Bosons with pair hopping on the ruby lattice at filling 1

Each site of the infinite ruby lattice (the 3.4.6.4 tiling) holds any number of bosons, n = b†b. A site has 2 hexagon bonds and 2 triangle bonds.
H = −Σ_hexagon K_ij − 3 Σ_triangle K_ij + Σ u_i, with K_ij = b_i†b_j + 0.2b_i†²b_j² + h.c. and u = 3n(n − 1).
Bound e, the lowest energy per site at mean density ⟨n⟩ = 1.

Bounds and percentage ranges are rounded outwards (lower ends down, upper ends up). Gaps and other percentages come from the printed numbers.

Anderson's bound writes H as a sum of overlapping cluster Hamiltonians h, each at least its lowest level. A chemical potential handles the density: replacing u by v = u + 5.3n shifts e by 5.3. Each h conserves N = Σ n, so small N can be diagonalized (levels at or near the minimum are rounded down, to certified floors). For the tail of large N, h is bounded by a sum of one-site floors, since K_ij ≤ κ_i + κ_j with κ = 0.8n + 0.2n².
A hexagon bond has h = −K₁₂ + (1/8)(v₁ + v₂). On |1, 1⟩, |2, 0⟩ (symmetrized) it is [1.325, −2; −2, 1.675]. For N = 0…4 the lowest levels are 0, −0.338, −0.5077, −0.503, −0.323. For whole n the floor is 0.175n² − 0.5125n ≥ 0.3n − 0.925 on each end, so h ≥ 0.3N − 1.85, which is at least −0.35 from N = 5 on.
A triangle bond has 3 times the h of a hexagon bond.
So e ≥ −5.3 − 0.5077 − 1.5231 ≥ −7.331.

For the star of bonds around a site, let h be 0.55u + 2.72n at the centre, plus the mean of 0.1u + 0.83n − K over its 2 hexagon neighbours, plus the mean of 0.35u + 2.27n − 3K over its 2 triangle neighbours. For N = 0…8 the lowest levels are 0, −0.524, −0.855, −1.051, −1.143, −1.1461, −1.067, −0.91, −0.676, and none is below −0.367 from there to N = 13. For whole n the floor is 0.85n² − 2.13n ≥ 0.3n − 1.58 on the centre, 0.05n² − 0.135n ≥ 0.3n − 0.94 on each of 2 tips and 0.225n² − 0.59n ≥ 0.3n − 0.88 on each of 2 tips, so h ≥ 0.3N − 5.22, which is at least −1.02 from N = 14 on. The stars add up to H with u replaced by u + 5.82n, so e ≥ −5.82 − 1.1461 ≥ −6.967.

Trial states bound e from above. The best Gutzwiller product of one-site states that was found has probabilities P(0), P(1), … ≈ 0.328, 0.418, 0.193, 0.051, 0.009, 0.001, <0.001, … with |⟨b⟩| = 0.99. From its unrounded amplitudes, on-site energy 2.4871 and hopping −9.2149 give e ≤ −6.727. Products of clusters of 2 sites, holding 1/6 of the hexagon bonds and 1/3 of the triangle bonds, give −6.737. Those of 3 sites, holding all the triangle bonds, give −6.781.

In the table, a cluster's bonds first have equal weights within a class, each with its share of its ends. Then each u, n and bond gets its own weight. The chemical potential is optimized for every entry. Sectors up to the listed N (lower for a row's smaller clusters) are certified one by one, on symmetric states, which hold the lowest level by Perron–Frobenius. A star's rim is the bonds among its tips. Gaps from the reweighted bounds to −6.781 are relative to T = 9.11, the size of the hopping energy in the cluster product.
clusters | sites | N ≤ | states in the largest sector | e ≥ (equal) | e ≥ (reweighted) | gap | seconds
bonds | 2, 2 | 24 | 13 | −7.331 | −7.331 | 6.0% | 0.1
triangles + hexagon bonds | 3, 2 | 8 | 10 | −7.175 | −7.140 | 3.9% | 0.06
4-rings | 4 | 10 | 76 | −7.041 | −7.041 | 2.9% | 0.05
stars | 5 | 13 | 756 | −6.969 | −6.966 | 2.0% | 0.4
stars with their rims | 5 | 13 | 756 | −6.970 | −6.965 | 2.0% | 0.4

Once averaged over the lattice's symmetries, a state has the same ⟨n⟩, ⟨u⟩ and ⟨K⟩ throughout each class, and reweighting exploits that. The optimum of the equally weighted stars with their rims has these uncertified averages:
part | averages | its best share of the class's u or K
α: 1 site of degree 4 | ⟨n⟩ = 0.99, ⟨u⟩ = 2.07 | 0.48
β: 2 sites of degree 1 | ⟨n⟩ = 1.00, ⟨u⟩ = 1.93 | 0.10
γ: 2 sites of degree 2 | ⟨n⟩ = 1.00, ⟨u⟩ = 2.05 | 0.42
2 hexagon bonds α–β | ⟨K⟩ = 2.23 | 1.00
2 triangle bonds α–γ | ⟨K⟩ = 2.26 | 0.85
1 triangle bond γ–γ | ⟨K⟩ = 2.27 | 0.15
After reweighting, ⟨u⟩ = 2.06 on sites, ⟨K⟩ = 2.25 on hexagon bonds and ⟨K⟩ = 2.26 on triangle bonds. Leaving the weights of n, of u or of the bonds unoptimized gives −6.966, −6.969 or −6.967. With all weights free, also making equivalent sites agree on every P(n) up to n = 4 adds nothing visible. At the reweighted optimum (−6.965) the 5-site cluster has N = 5, and P(n) ≈ 0.294, 0.458, 0.206, 0.039, 0.003, <0.001, … on a site of degree 4, against 0.315, 0.433, 0.197, 0.047, 0.007, 0.001, <0.001, … in the cluster product. Thus −6.965 ≤ e ≤ −6.781, and the Gutzwiller bound is too high by 0.59% to 2.7% of T.

With the hopping scaled by s, using reweighted stars with their rims:
s | e ≥ | Gutzwiller e ≤ | its largest |⟨b⟩|
1/4 | −0.712 | −0.460 | 0.84
1/2 | −2.591 | −2.303 | 0.96
3/4 | −4.735 | −4.458 | 0.99
5/4 | −9.237 | −9.054 | 1.00
As e is concave in s, the true hopping energy at s = 1 is at least (−9.237 + 6.781)/0.25 = −9.824 and at most (−6.781 + 2.591)/0.5 = −8.38.